Closed walks for free fermions on an infinite decorated chain of five sites per cell

Each site has one fermion mode, and the number of particles is free. H is the sum of h over all shifts of the site numbers by multiples of 5. Enclose the ground-state energy per cell, e₀, for
  (a) h = (−c₁†c₃ − c₁†c₇ − c₂†c₄ − c₂†c₅ − c₃†c₅ − c₄†c₅ − c₄†c₆ − c₄†c₇ − c₅†c₈ + h.c.) + c₁†c₁ + c₂†c₂ − c₃†c₃ + c₄†c₄ − c₅†c₅
  (b) h = (−c₁†c₃ − c₁†c₇ − c₂†c₄ − c₂†c₅ − c₃†c₅ − c₄†c₅ − c₄†c₆ − c₄†c₇ − c₅†c₈ + h.c.)
  (c) h = (c₁†c₃ − c₁†c₇ − c₂†c₄ − c₂†c₅ + c₃†c₅ − c₄†c₅ − c₄†c₆ − c₄†c₇ − c₅†c₈ + h.c.)

Bounds, including intermediate ones, are rounded outwards (lower ones down, upper ones up). Percentages come from the rounded numbers as printed.

(a) Let T be the one-particle matrix, with traces per cell. Filling its negative levels gives e₀ = (tr T − S)/2, with S = tr |T|. S is bounded through the traces of powers of T, which are sums over closed walks. Here tr T = 1. Applied to each site's unit vector, T, T² and T³ give the nonzero amplitudes (with × marking repeats)
  site 1: {−1 ×3, 1}, {−2 ×2, 1 ×6, 2, 4}, {−10, −9, −7, −3, −2 ×2, −1 ×8, 1 ×3, 2, 8}
  site 2: {−1 ×4, 1}, {−2 ×2, −1, 1 ×10, 5}, {−10, −9 ×2, −7, −4, −3, −2 ×3, −1 ×4, 1 ×4, 2, 9}
  site 3: {−1 ×4}, {1 ×6, 2 ×3, 4}, {−10, −9, −8, −7, −4, −3 ×4, −2 ×4, −1 ×4}
  site 4: {−1 ×4, 1}, {−2 ×2, −1, 1 ×8, 2, 5}, {−10 ×2, −9, −8, −3, −2 ×3, −1 ×7, 1 ×3, 2 ×2, 9}
  site 5: {−1 ×5}, {1 ×8, 2 ×3, 5}, {−11, −10, −9, −8, −7, −4 ×2, −3, −2 ×6, −1 ×3}
Their squared norms add up to tr T² = 4 + 5 + 4 + 5 + 5 = 23, tr T⁴ = 34 + 44 + 34 + 46 + 45 = 203 and tr T⁶ = 326 + 441 + 366 + 465 + 483 = 2081. By Hölder's inequality, √((tr T²)³/tr T⁴) ≤ S ≤ √(n tr T²) for n sites. That is √(23³/203) ≤ S ≤ √(5·23), or 7.7418 ≤ S ≤ 10.7239.

By the rows' sums of absolute values, every level has a size x between 0 and 5. Sum over the levels a polynomial that is nonnegative there, and whose only odd power is x:
  (x − 2)²(5 − x)(x + 9) = −x⁴ + 57x² − 196x + 180, so S ≤ (−203 + 57·23 + 180·5)/196 = 502/49 ≤ 10.2449
  (x² − 5x + 5)²(x² + 10x + 30) = x⁶ − 35x⁴ + 575x² − 1250x + 750, so S ≤ (2081 − 35·203 + 575·23 + 750·5)/1250 = 9.5608
  x(x − 3)²(5 − x)(11x² + 121x + 384) = −11x⁶ + 518x⁴ − 9531x² + 17280x, so S ≥ (11·2081 − 518·203 + 9531·23)/17280 = 4565/576 ≥ 7.9253
Finally, e₀ = (1 − S)/2.

Hence −4.2804 ≤ e₀ ≤ −3.4626, a gap of 21% of the upper bound's depth below the spectrum's mean (at 1/2). A grid of wavevectors gives −4.021 (uncertified).

(b) Here tr T = 0. Applied to each site's unit vector, T, T² and T³ give the nonzero amplitudes
  site 1: {−1 ×3}, {1 ×6, 2, 3}, {−7, −6 ×2, −2 ×6, −1 ×10}
  site 2: {−1 ×4}, {1 ×11, 4}, {−7 ×3, −6, −3 ×2, −2 ×8, −1 ×6}
  site 3: {−1 ×3}, {1 ×6, 2, 3}, {−7, −6 ×2, −3, −2 ×6, −1 ×5}
  site 4: {−1 ×4}, {1 ×9, 2, 4}, {−8, −7 ×3, −3, −2 ×7, −1 ×9}
  site 5: {−1 ×4}, {1 ×8, 2, 4}, {−8, −7 ×2, −6, −3 ×2, −2 ×6, −1 ×6}
So tr T² = 3 + 4 + 3 + 4 + 4 = 18, tr T⁴ = 19 + 27 + 19 + 29 + 28 = 122 and tr T⁶ = 155 + 239 + 159 + 257 + 246 = 1056. By Hölder's inequality, √(18³/122) ≤ S ≤ √(5·18), or 6.9139 ≤ S ≤ 9.4869.

Now x ≤ 4:
  (2x − 3)²(4 − x)(x + 7) = −4x⁴ + 139x² − 363x + 252, so S ≤ (−4·122 + 139·18 + 252·5)/363 = 3274/363 ≤ 9.0193
  (2x² − 9x + 8)²(4x² + 36x + 97) = 16x⁶ − 456x⁴ + 6033x² − 11664x + 6208, so S ≤ (16·1056 − 456·122 + 6033·18 + 6208·5)/11664 ≤ 8.6504
  x(2x − 5)²(4 − x)(36x² + 324x + 845) = −144x⁶ + 4504x⁴ − 56325x² + 84500x, so S ≥ (144·1056 − 4504·122 + 56325·18)/84500 ≥ 7.2949
Finally, e₀ = −S/2.

Hence −4.3252 ≤ e₀ ≤ −3.6474, a gap of 19% of the upper bound's depth below the spectrum's mean (at 0). A grid of wavevectors gives −4.044.

(c) Here tr T = 0. Applied to each site's unit vector, T, T² and T³ give the nonzero amplitudes
  site 1: {−1 ×2, 1}, {1 ×6, 3}, {−6, −5, −2 ×3, −1 ×10, 4}
  site 2: {−1 ×4}, {−1 ×2, 1 ×9, 4}, {−7 ×3, −6, −2 ×4, −1 ×6, 1 ×2}
  site 3: {−1, 1 ×2}, {−1 ×5, 1, 3}, {−5, −1 ×2, 1 ×4, 2, 4, 6}
  site 4: {−1 ×4}, {−1, 1 ×8, 4}, {−7 ×2, −6, −5, −2 ×4, −1 ×9, 1, 2}
  site 5: {−1 ×3, 1}, {−1 ×2, 1 ×6, 4}, {−7, −6, −5, −2 ×2, −1 ×7, 1, 6}
So tr T² = 3 + 4 + 3 + 4 + 4 = 18, tr T⁴ = 15 + 27 + 15 + 25 + 24 = 106 and tr T⁶ = 99 + 207 + 87 + 189 + 162 = 744. By Hölder's inequality, √(18³/106) ≤ S ≤ √(5·18), or 7.4174 ≤ S ≤ 9.4869.

Now x ≤ 4:
  (x − 2)²(4 − x)(x + 8) = −x⁴ + 44x² − 144x + 128, so S ≤ (−106 + 44·18 + 128·5)/144 = 221/24 ≤ 9.2084
  (x² − 4x + 3)²(x² + 8x + 19) = x⁶ − 23x⁴ + 235x² − 384x + 171, so S ≤ (744 − 23·106 + 235·18 + 171·5)/384 = 3391/384 ≤ 8.8308
  x(2x − 5)²(4 − x)(36x² + 324x + 845) = −144x⁶ + 4504x⁴ − 56325x² + 84500x, so S ≥ (144·744 − 4504·106 + 56325·18)/84500 ≥ 7.6161
Finally, e₀ = −S/2.

Hence −4.4154 ≤ e₀ ≤ −3.8080, a gap of 16% of the upper bound's depth below the spectrum's mean (at 0). A grid of wavevectors gives −4.188.